²⁴Mg in Elliott's model with Majorana exchange and spin–orbit coupling: Casimir bounds

²⁴Mg is modelled as four protons and four neutrons in the sd shell, a finite basis of six oscillator orbitals, outside ¹⁶O. In MeV,
H = −0.05 Q·Q − M − 0.5 Σl·s,
where Q = Σ √(16π/5) r²Y₂ is Elliott's quadrupole operator within the shell (oscillator length 1), M sums the exchange of positions over all pairs, and Σl·s is the spin–orbit coupling. Bound the ground-state energy E.

Bounds are rounded outwards (lower ones down, upper ones up). Gaps come from the printed numbers.

E is at least the sum of the terms' separate minima, which group theory bounds. Q·Q = 4C − 3L(L + 1) ≤ 4C, with the SU(3) Casimir C = λ² + μ² + λμ + 3λ + 3μ. The orbital symmetry is a Young diagram of 8 boxes, with at most four columns (for the four spin–isospin states). Its greatest C comes from giving its rows to orbitals (n_z, n_x, n_y) in an extreme order, with λ = Σ(n_z − n_x) and μ = Σ(n_x − n_y). For [4 4],
4·(2,0,0) + 4·(1,1,0) = (12, 4, 0), so (λ, μ) = (8, 4) and C = 148.
M is fixed by the diagram, as pairs in a row minus pairs in a column: 12 − 4 = 8.
The best eight of the 13 diagrams are:
diagram | quanta | (λ, μ) | C | M | −0.2 C − M
[4 4] | (12, 4, 0) | (8, 4) | 148 | 8 | −37.6
[4 3 1] | 4·(2,0,0) + 3·(1,1,0) + (1,0,1) = (12, 3, 1) | (9, 2) | 136 | 4 | −31.2
[4 2 2] | 4·(2,0,0) + 2·(1,1,0) + 2·(1,0,1) = (12, 2, 2) | (10, 0) | 130 | 2 | −28
[4 2 1 1] | 4·(2,0,0) + 2·(1,1,0) + (1,0,1) + (0,2,0) = (11, 4, 1) | (7, 3) | 109 | 0 | −21.8
[3 3 2] | 3·(2,0,0) + 3·(1,1,0) + 2·(1,0,1) = (11, 3, 2) | (8, 1) | 100 | 0 | −20
[3 3 1 1] | 3·(2,0,0) + 3·(1,1,0) + (1,0,1) + (0,2,0) = (10, 5, 1) | (5, 4) | 88 | −2 | −15.6
[4 1 1 1 1] | 4·(2,0,0) + (1,1,0) + (1,0,1) + (0,2,0) + (0,1,1) = (10, 4, 2) | (6, 2) | 76 | −4 | −11.2
[3 2 2 1] | 3·(2,0,0) + 2·(1,1,0) + 2·(1,0,1) + (0,2,0) = (10, 4, 2) | (6, 2) | 76 | −4 | −11.2

Next, l·s is 1 in d5/2, 0 in s1/2 and −3/2 in d3/2. Filling in that order with protons and with neutrons, Σl·s ≤ 2·[4·1] = 8. Together, E ≥ −37.6 − 0.5·8 = −41.6 MeV.

The density-matrix conditions DQG (⟨O†O⟩ ≥ 0 for O quadratic in the nucleon operators) and T1, T2 (⟨O†O + OO†⟩ ≥ 0 for cubic O) treat the terms together. The caps Q·Q ≤ 592, M ≤ 8 and Σl·s ≤ 8 can be added to them. Gaps to the best upper bound are shares of the quadrupole energy's cap, 29.6 MeV, and the relaxations' means are uncertified.
method | bound | gap | ⟨Q·Q⟩ | ⟨M⟩ | ⟨Σl·s⟩ | time
separate minima | ≥ −41.60 | 13% | – | – | – | –
DQG | ≥ −44.91 | 24% | 733.14 | 7.93 | 0.65 | 70 ms
DQG, caps | ≥ −38.59 | 2.7% | 592.00 | 7.28 | 3.41 | 80 ms
DQG, T1, T2 | ≥ −40.01 | 7.5% | 639.45 | 8.00 | 0.06 | 0.8 s
DQG, T1, T2, caps | ≥ −38.20 | 1.4% | 592.00 | 7.45 | 2.28 | 0.7 s
Hartree–Fock | ≤ −34.25 | – | 519.81 | 7.91 | 0.70 | 0.1 s
diagonalization | ≤ −37.79 | – | 589.86 | 7.91 | 0.77 | 2 s

The DQG optimum exceeds Q·Q's cap by 141.14. Adding one cap alone raises its bound to −38.59 for Q·Q, and the others change nothing to these digits. With T1 and T2, the optimum exceeds Q·Q's cap by 47.45. In the best trial state, the terms fall short of their caps by 0.05·(592 − 589.86) ≈ 0.11 MeV (Q·Q), 1·(8 − 7.91) ≈ 0.09 MeV (M) and 0.5·(8 − 0.77) ≈ 3.62 MeV (Σl·s). In all, −38.20 ≤ E ≤ −37.79 MeV, with the lower bound from the row for DQG, T1, T2 and caps, whose own certificate isn't printed. Any other diagram raises the separate minima by at least 6.4, and E is at most 3.81 above them, so the ground state has weight at least 1 − 3.81/6.4 ≥ 0.40 in [4 4].